A one-dimensional cluster A₂B₂C with contact forces

The real line holds two bosons A of mass 4, two bosons B of mass 5 and one particle C of mass 4. H = Σpᵢ²/2mᵢ + Σgᵢⱼδ(xᵢ − xⱼ) over ten pairs (ħ = 1), where g(AA) = −2, g(AB) = −1, g(AC) = −2, g(BB) = −1 and g(BC) = −3. Is A₂B₂C stable, and where is the bottom E of its spectrum?

Decimal bounds, including those on the margin of stability, are rounded outwards (lower ones down, upper ones up). Percentages come from the printed bounds.

A pair of reduced mass μ has the cusp exp(−κ|x|), with κ = −μg: κ(AA) = 2 × 2 = 4, κ(AB) = 1 × 20/9 = 20/9, κ(AC) = 2 × 2 = 4, κ(BB) = 1 × 5/2 = 5/2 and κ(BC) = 3 × 20/9 = 20/3. So A₂ is bound at −½ × 4 × 2 = −4, AB is bound at −½ × 20/9 × 1 = −10/9, AC is bound at −½ × 4 × 2 = −4, B₂ is bound at −½ × 5/2 × 1 = −5/4 and BC is bound at −½ × 20/3 × 3 = −10.

Hall–Post: the internal kinetic energy is the sum of the pairs' relative ones with weights (mᵢ + mⱼ)/22, and each weight divides that pair's energy. That gives E ≥ −4/(4/11) − 4 × (10/9)/(9/22) − 2 × 4/(4/11) − (5/4)/(5/11) − 2 × 10/(9/22) = −30943/324 ≥ −95.5031.

Barta: E is at least the least Hψ/ψ of any positive ψ. The product ψ of the ten cusps cancels every δ, and decays in each gap at the rate a = Σκ of the pairs spanning it. With vᵢ = −∂ᵢ ln ψ/mᵢ, the 16 orderings up to reflection have
ordering | a | v | Hψ/ψ = −Σ½mv² | probability, rounded to sum to 1
AABBC | 112/9, 152/9, 389/18, 64/3 | −28/9, −10/9, −17/18, 1/18, 16/3 | −8743/108 | 0.0650
AABCB | 112/9, 152/9, 389/18, 245/18 | −28/9, −10/9, −17/18, 2, 49/18 | −607/12 | 0.1020
AACBB | 112/9, 152/9, 200/9, 245/18 | −28/9, −10/9, −4/3, 31/18, 49/18 | −5543/108 | 0.0991
ABABC | 112/9, 389/18, 389/18, 64/3 | −28/9, −11/6, 0, 1/18, 16/3 | −9143/108 | 0.0508
ABACB | 112/9, 389/18, 389/18, 245/18 | −28/9, −11/6, 0, 2, 49/18 | −5863/108 | 0.0797
ABBAC | 112/9, 389/18, 232/9, 64/3 | −28/9, −11/6, −5/6, 10/9, 16/3 | −28789/324 | 0.0426
ABBCA | 112/9, 389/18, 232/9, 112/9 | −28/9, −11/6, −5/6, 10/3, 28/9 | −23029/324 | 0.0731
ABCAB | 112/9, 389/18, 389/18, 245/18 | −28/9, −11/6, 0, 2, 49/18 | −5863/108 | 0.0797
ABCBA | 112/9, 389/18, 389/18, 112/9 | −28/9, −11/6, 0, 11/6, 28/9 | −17989/324 | 0.0436
ACABB | 112/9, 232/9, 200/9, 245/18 | −28/9, −10/3, 8/9, 31/18, 49/18 | −7463/108 | 0.0650
ACBAB | 112/9, 232/9, 389/18, 245/18 | −28/9, −10/3, 5/6, 2, 49/18 | −7543/108 | 0.0668
BAABC | 245/18, 389/18, 389/18, 64/3 | −49/18, −2, 0, 1/18, 16/3 | −27029/324 | 0.0465
BAACB | 245/18, 389/18, 389/18, 245/18 | −49/18, −2, 0, 2, 49/18 | −17189/324 | 0.0728
BABAC | 245/18, 389/18, 232/9, 64/3 | −49/18, −2, −5/6, 10/9, 16/3 | −9463/108 | 0.0390
BACAB | 245/18, 389/18, 389/18, 245/18 | −49/18, −2, 0, 2, 49/18 | −17189/324 | 0.0364
BBAAC | 245/18, 200/9, 232/9, 64/3 | −49/18, −31/18, −8/9, 10/9, 16/3 | −9383/108 | 0.0379
The least value, in ABBAC, proves E ≥ −28789/324 ≥ −88.8550. The probabilities go as 1/Πa, halved for ABCBA and BACAB with no separate mirror image, and averaging with their unrounded values gives E ≤ −65.4029.

The v need not be a gradient. Squaring ∂ᵢ + mᵢvᵢ proves E ≥ −max Σ½mv² whenever the separation speeds of two neighbours, before and after their exchange, add up to at least −2g: 4 for AA, 2 for AB, 4 for AC, 2 for BB and 6 for BC. The optimum rounds to this, with v reversed and negated in mirror images.
ordering | v | Σ½mv²
AABBC | −3.12, −1.12, −0.67, 0.33, 4.66 | 66.8033
AABCB | −3.42, −1.42, −1.05, 1.8, 3.47 | 66.7641
AACBB | −3.6, −1.6, −1.12, 2.03, 3.03 | 66.8033
ABABC | −2.92, −1.63, −0.08, 0.35, 4.62 | 66.7029
ABACB | −3.22, −1.98, −0.35, 1.73, 3.46 | 66.6976
ABBAC | −2.81, −1.59, −0.59, 0.98, 4.57 | 66.6733
ABBCA | −2.93, −1.84, −0.84, 2.93, 3.34 | 66.8788
ABCAB | −3.32, −2.23, 0.16, 2.08, 3.08 | 66.89705
ABCBA | −3.23, −2.23, 0, 2.23, 3.23 | 66.5961
ACABB | −3.51, −2.76, 0.76, 1.71, 2.71 | 66.7011
ACBAB | −3.42, −2.82, 0.79, 1.84, 2.75 | 66.5353
BAABC | −2.62, −1.91, 0.09, 0.41, 4.58 | 66.84645
BAACB | −2.93, −2.17, −0.17, 1.65, 3.48 | 66.65885
BABAC | −2.55, −1.77, −0.56, 1.12, 4.52 | 66.67565
BACAB | −3.09, −2.18, 0, 2.18, 3.09 | 66.7501
BBAAC | −2.52, −1.52, −0.73, 1.27, 4.52 | 66.8044
In AABCB, for instance, AA has 2 × 2 = 4, AB has 0.37 + 1.63 = 2 with ABACB, BC has 2.85 + 3.15 = 6 with AACBB and CB has 1.67 + 4.33 = 6 with AABBC. Hence E ≥ −66.89705.

For an upper bound, let the rate in a gap depend freely on the two groups that it separates: a = 12.9 for A–AB₂C, 14.8 for B–A₂BC, 19.3 for C–A₂B₂, 18.3 for A₂–B₂C, 22.3 for AB–ABC, 24.9 for AC–AB₂, 23 for B₂–A₂C and 22.2 for BC–A₂B.
ordering | probability | v | Σ½mv² | contacts Σga
AABBC | 0.0704 | −3.225, −1.35, −0.78, 0.58, 4.825 | 73.37 | −25.8 − 18.3 − 22.2 − 57.9 = −124.2
AABCB | 0.0918 | −3.225, −1.35, −0.78, 1.85, 2.96 | 54.72 | −25.8 − 18.3 − 66.6 − 44.4 = −155.1
AACBB | 0.0886 | −3.225, −1.35, −1.175, 1.64, 2.96 | 55.84 | −25.8 − 36.6 − 69 − 14.8 = −146.2
ABABC | 0.0578 | −3.225, −1.88, 0.025, 0.58, 4.825 | 77.04 | −12.9 − 22.3 − 22.2 − 57.9 = −115.3
ABACB | 0.0753 | −3.225, −1.88, 0.025, 1.85, 2.96 | 58.39 | −12.9 − 22.3 − 44.4 − 44.4 = −124
ABBAC | 0.0515 | −3.225, −1.88, −0.52, 1.4, 4.825 | 80.79 | −12.9 − 22.3 − 24.9 − 38.6 = −98.7
ABBCA | 0.0771 | −3.225, −1.88, −0.52, 3, 3.225 | 69.11 | −12.9 − 22.3 − 74.7 − 25.8 = −135.7
ABCAB | 0.0750 | −3.225, −1.88, 0, 1.875, 2.96 | 58.57 | −12.9 − 66.9 − 44.6 − 14.8 = −139.2
ABCBA | 0.0430 | −3.225, −1.88, 0, 1.88, 3.225 | 59.27 | −12.9 − 66.9 − 66.9 − 12.9 = −159.6
ACABB | 0.0651 | −3.225, −3, 0.475, 1.64, 2.96 | 67.88 | −25.8 − 49.8 − 23 − 14.8 = −113.4
ACBAB | 0.0672 | −3.225, −3, 0.52, 1.875, 2.96 | 68.41 | −25.8 − 74.7 − 22.3 − 14.8 = −137.6
BAABC | 0.0504 | −2.96, −1.875, 0.025, 0.58, 4.825 | 76.34 | −14.8 − 44.6 − 22.2 − 57.9 = −139.5
BAACB | 0.0657 | −2.96, −1.875, 0.025, 1.85, 2.96 | 57.69 | −14.8 − 44.6 − 44.4 − 44.4 = −148.2
BABAC | 0.0449 | −2.96, −1.875, −0.52, 1.4, 4.825 | 80.09 | −14.8 − 22.3 − 24.9 − 38.6 = −100.6
BACAB | 0.0327 | −2.96, −1.875, 0, 1.875, 2.96 | 57.87 | −14.8 − 44.6 − 44.6 − 14.8 = −118.8
BBAAC | 0.0435 | −2.96, −1.64, −0.475, 1.4, 4.825 | 79.56 | −14.8 − 23 − 49.8 − 38.6 = −126.2
The unrounded entries give E ≤ −66.0538, and sums of 3, 8 and 24 such functions, with identical particles told apart and then symmetrized, give −66.1352, −66.2411 and −66.2959 (3.8 s).

Against E ≤ −66.2959, relative gaps are 44% for Hall–Post, 34% for Barta and 0.68% for the unrounded v, whose bound is −66.7435 (50 ms). Uncertified, the optimum's multipliers (and the trial state) give probability 0.081 (0.088) to AABCB, 0.079 (0.085) to AACBB and 0.080 (0.078) to ABBCA, the trial state's three likeliest orderings, while ⟨δ⟩ is 6.94 (6.96) for AA, 6.49 (6.61) for AB, 7.65 (7.52) for AC, 7.03 (7.21) for BB and 9.33 (9.15) for BC.

The same bound on the fragments gives thresholds of at least −40.6726 for A + AB₂C, at least −37.0821 for B + A₂BC, at least −30.4500 for A₂ + B₂C, at least −19.6886 for AB + ABC, at least −17.9085 for BC + A₂B, −69/4 for B₂ + A₂C, at least −15.4386 for C + A₂B₂ and at least −8.6286 for AC + AB₂. So A₂B₂C is stable, by at least 25.6233, or about 39% of |E|.